Consistent marginals for a spin-½ Heisenberg strip with three sites, one square and one pendant spin per cell

Each cell n ∈ ℤ has spins aₙ, bₙ and cₙ of length ½ (ħ = 1), and

H = Σₙ [0.5 (aₙ·bₙ + cₙ·cₙ₊₁) + aₙ·cₙ + cₙ·aₙ₊₂].

Bound the ground-state energy per cell, e, by requiring a cluster's density matrix to look translation invariant.

Gaps and percentages come from the printed, rounded numbers, unless stated otherwise.

On the consecutive sites c₁, a₂, b₂, c₂, a₃, b₃, c₃ (written c₁…c₃), sharing each term equally among its copies gives

K = (1/4) (a₂·b₂ + a₃·b₃ + c₁·c₂ + c₂·c₃) + (1/2) (a₂·c₂ + a₃·c₃) + c₁·a₃,

whose translates add up to H. The sectors of K begin at −1.362 for total spin ½ (14 multiplets), −1.254 for 3/2 (14), −0.579 for 5/2 (6) and 0.75 for 7/2 (1). So e ≥ −1.362 (bounds are verified and rounded outwards). Averaged over translations, the true state has the same reduced density matrix (marginal) on c₁…c₂ and c₂…c₃, and minimizing ⟨K⟩ under that condition raises the bound to −1.243. To see what matters, each row below requires one more operator to have the same mean on all its copies in the cluster. Each was picked for its gain and simplicity, from up to 13 tried at that step.

operator | copies' means in the previous optimal density matrix | e ≥ | part of the full gain so far | lost if only this row is dropped (from unrounded values)
aₙ·bₙ | −0.53, −0.14 | −1.318 | 37% | 46%
aₙ·cₙ | −0.63, −0.29 | −1.261 | 85% | 51%
cₙ·aₙ₊₁ | 0.178, 0.209 | −1.254 | 91% | 7%
bₙ·cₙ | 0.157, 0.207 | −1.250 | 94% | 7%
cₙ·bₙ₊₁ | −0.28, −0.17 | −1.246 | 97% | 4%

The multipliers of these conditions add terms that cancel between translates. Rounded, they give the certificate

K′ = −0.05 a₂·b₂ + 0.55 a₃·b₃ + 0.15 a₂·c₂ + 0.85 a₃·c₃ + c₁·a₃ + 0.25 c₁·c₂ + 0.25 c₂·c₃ − 0.45 c₁·a₂ + 0.45 c₂·a₃ − 0.3 b₂·c₂ + 0.3 b₃·c₃ − 0.1 c₁·b₂ + 0.1 c₂·b₃.

The sectors of K′ begin at −1.245 for total spin ½, −1.2492 for 3/2, −1.060 for 5/2 and 0.75 for 7/2. So e ≥ −1.250. The last row's −1.246 uses the multipliers before rounding, and the full −1.243 uses all the conditions, in separate certificates.

Matrix-product states of bond dimension χ give e ≤ −0.958 (χ = 2), −1.075 (χ = 4), −1.085 (χ = 8), −1.089 (χ = 16) and −1.090 (χ = 32). The best product state found has −0.750, so the correlation energy is about 0.340. The table's three lower bounds impose no condition, equal means for the terms of H, and equal marginals. The gap from the third to −1.090 is given relative to the correlation energy.

best cluster tried of each length | states | no condition | terms of H | marginals | gap | time
c₁…a₃ | 32 | −1.588 | −1.588 | −1.584 | 145% | 0.06 s
b₁…a₃ | 64 | −1.588 | −1.588 | −1.565 | 140% | 0.08 s
c₁…c₃ | 128 | −1.362 | −1.258 | −1.243 | 45% | 0.06 s
c₁…a₄ | 256 | −1.242 | −1.194 | −1.170 | 24% | 0.09 s
b₁…a₄ | 512 | −1.242 | −1.194 | −1.149 | 17% | 0.1 s
a₁…a₄ | 1024 | −1.242 | −1.178 | −1.142 | 15% | 0.4 s
a₁…b₄ | 2048 | −1.223 | −1.178 | −1.141 | 15% | 1 s
a₁…c₄ | 4096 | −1.243 | −1.169 | −1.141 | 15% | 9 s

Hence −1.141 ≤ e ≤ −1.090. The lower bound comes from the marginals on a₁…b₄, by a separate certificate that is not printed. On a₁…c₄, operators outside H close 35% of the gap left at −1.169.

uncertified mean | optimum on 7 spins | on 12 | trial state
aₙ·bₙ | −0.283 | −0.360 | −0.390
aₙ·cₙ | −0.450 | −0.417 | −0.384
cₙ·aₙ₊₂ | −0.476 | −0.417 | −0.384
cₙ·cₙ₊₁ | −0.350 | −0.252 | −0.256
cₙ·aₙ₊₁ | 0.198 | 0.178 | 0.181
bₙ·cₙ | 0.213 | 0.211 | 0.215
cₙ·bₙ₊₁ | −0.230 | −0.220 | −0.203

The optimum has entropy 1.84 bits on c₁…c₃ but 2.33 on c₁…c₂, a drop that no translation-invariant state can have. On a₁…c₄ the drop is 1.9 bits.

With coefficient g on O = aₙ·bₙ + cₙ·cₙ₊₁, equal marginals within a₁…a₄ and freshly optimized trial states with χ ≤ 16 give:

g | e ≥ | e ≤ | product state | gap | ⟨O⟩ at the optimum | in the trial state
0.25 | −1.030 | −0.954 | −0.625 | 23% | −0.264 | −0.428
0.5 | −1.142 | −1.089 | −0.750 | 16% | −0.622 | −0.644
0.75 | −1.326 | −1.272 | −0.875 | 14% | −0.827 | −0.808
1 | −1.550 | −1.489 | −1.000 | 12% | −0.958 | −0.926
1.5 | −2.072 | −1.989 | −1.250 | 11% | −1.108 | −1.056